The dipole moment μ_z of iodine monochloride from density matrices under an energy cap

Iodine monochloride, ICl, has a bond of 2.35 Å, with z pointing from I to Cl. Ĥ is the Coulomb Hamiltonian of 10 electrons (32 more are frozen) in 8 orbitals: 9σ² 4π⁴ 5π⁴ of Hartree–Fock (RHF) in def2-TZVP (whose core potential replaces a further 28 electrons, not counted in the labels), and the span of their 3 most occupied MP2 natural virtuals. Its rounded integrals define a finite-basis problem, not the continuum one. Energies are in mEh, with totals counted from E(RHF) = −756.165 Eh. The Fock levels are 9σ −527, 4π −507, 5π −389, 10σ 73 and 6π 464. Percentages are uncertified weights of vectors in excitations i → a of the RHF determinant (only the largest are listed).

ψ is the lowest of 326 ¹A₁ states (in C₂v), and A is the dipole moment μ_z, Σqz over all charges q, about the centre of nuclear charge (in D). Operators are projected on these states. Enclose ⟨A⟩ in ψ by semidefinite programs over the 337 elements of the one- and two-electron density matrices, given the electron number N, the spin S and an upper bound U on the energy. Bounds are rounded outwards. Widths are taken from the printed bounds; other table entries, intermediate steps and diagnostics use unrounded values.

The one-electron matrix of A has the rounded eigenvalues −9.42 (×2), −8.1, −4.14 (×2), 2.34, 3.56 (×2), and the frozen electrons add 28.46. Filling the unrounded ones from either end with 5 pairs gives A₋ = −42 ≤ A ≤ A₊ = 30.9. Shell by shell, RHF gives 28.460 (frozen electrons) − 2×3.831 (9σ) − 4×6.396 (4π) + 4×0.838 (5π) ≈ −1.4. Every state has ⟨O†O⟩ ≥ 0 for O ~ aa (D), a†a† (Q) and a†a (G), and ⟨O†O + OO†⟩ ≥ 0 for aaa (T1) and a†aa (T2). For O ~ a†a that keep its spin and spatial symmetry, the eigenstate ψ also obeys 7 Brillouin equations ⟨[Ĥ, O]⟩ = 0 (B) and, being the lowest, stability, ⟨[O†, [Ĥ, O]]⟩ ≥ 0 (St). So ⟨A⟩ lies between the extremes of A over all density matrices that pass these tests and have ⟨Ĥ⟩ ≤ U; no gap is needed. With U = −45.36, from full CI, verified dual solutions give these intervals, whose widths are in units of 0.142, the distance from RHF's −1.435 to the uncertified true −1.293:
conditions | largest block | seconds | energy ≥ | ⟨A⟩ | width
D and occupations ≤ 2 | 15 | 0.23 | −4227 | [−31.6, 25.1] | 400
DQ | 15 | 0.31 | −213 | [−9.7, 6.8] | 120
DQG | 22 | 0.84 | −51.7 | [−3.0, 0.4] | 24
DQG + B | 22 | 0.75 | −51.7 | [−1.64, −0.96] | 4.8
DQG + T1 + T2 | 144 | 20 | −45.52 | [−1.55, −1.03] | 3.7
DQG + T1 + T2 + B | 144 | 22 | −45.52 | [−1.335, −1.249] | 0.61

B removes 80% of the DQG width. It cannot raise the energy bound, since the relaxed set is closed under orbital rotations. T1 and T2 take the distance from that bound to U from 6.34 to 0.16, for which a square-root law predicts a width of 3.4×√(0.16/6.34) ≈ 0.54; it is 0.52. Keeping occupations between 0 and 2, DQG + B gives [−1.69, −0.86] without D, [−2.0, −0.5] without Q and [−5.8, 2.7] without G.

On states of this N and S, with the squares O†O sorted by O's spin, the DQG certificates read, with rounded multipliers, A + 3.0 ⪰ 0.128(U − Ĥ) + squares, whose mean in ψ includes 66% from singlet G, 14% from singlet Q and 12% from triplet G; and 0.4 − A ⪰ 0.127(U − Ĥ) + squares, whose mean in ψ includes 66% from singlet G, 13% from singlet Q and 13% from triplet G. DQG's extreme one-electron density matrices (uncertified) differ most in:
element | of A | at the minimum | in ψ | at the maximum
9σ–10σ | 5.13 | −0.086 | 0.013 | 0.114
5π–6π | 3.05 | −0.056 | −0.012 | 0.027
10σ | −1.93 | 0.058 | 0.047 | 0.067
9σ | −3.83 | 1.953 | 1.954 | 1.944
The minimum has |⟨[Ĥ, O]⟩| = 150 for the rotation of 9σ into 10σ, and a violated doublet T2 condition, led by a†(6π) a(6π) a(9σ). The maximum has |⟨[Ĥ, O]⟩| = 150 for the rotation of 9σ into 10σ, and a violated doublet T2 condition, led by a†(9σ) a(10σ) a(9σ).

Looser caps give these intervals, beside the extremes over genuine states under the same cap:
cap U | all ¹A₁ states (uncertified) | DQG | DQG + B | DQG + B + St
none | – | [−42.0, 30.9] | [−40.2, 28.9] | [−15.8, 10.1]
0 (RHF) | [−5.6, 3.0] | [−6.0, 3.3] | [−2.6, 0.0] | [−2.6, 0.0]
−43.9 (CISD) | [−2.1, −0.5] | [−3.1, 0.5] | [−1.69, −0.92] | [−1.69, −0.92]
−45.36 (full CI) | [−1.330, −1.255] | [−3.0, 0.4] | [−1.64, −0.96] | [−1.64, −0.96]

Under the RHF and CISD caps, DQG + B gives a narrower interval than perfect knowledge of which density matrices belong to states would. With no cap, B and St leave 36% of DQG's interval, and B alone 95%. The RHF value, −1.4352, is first excluded by DQG + T1 + T2 + B, and that proves that correlation in this space raises ⟨A⟩ by 0.100 to 0.187 D. ⟨A⟩ is negative, as DQG + B is the first to prove, so that the Cl end is the negative one.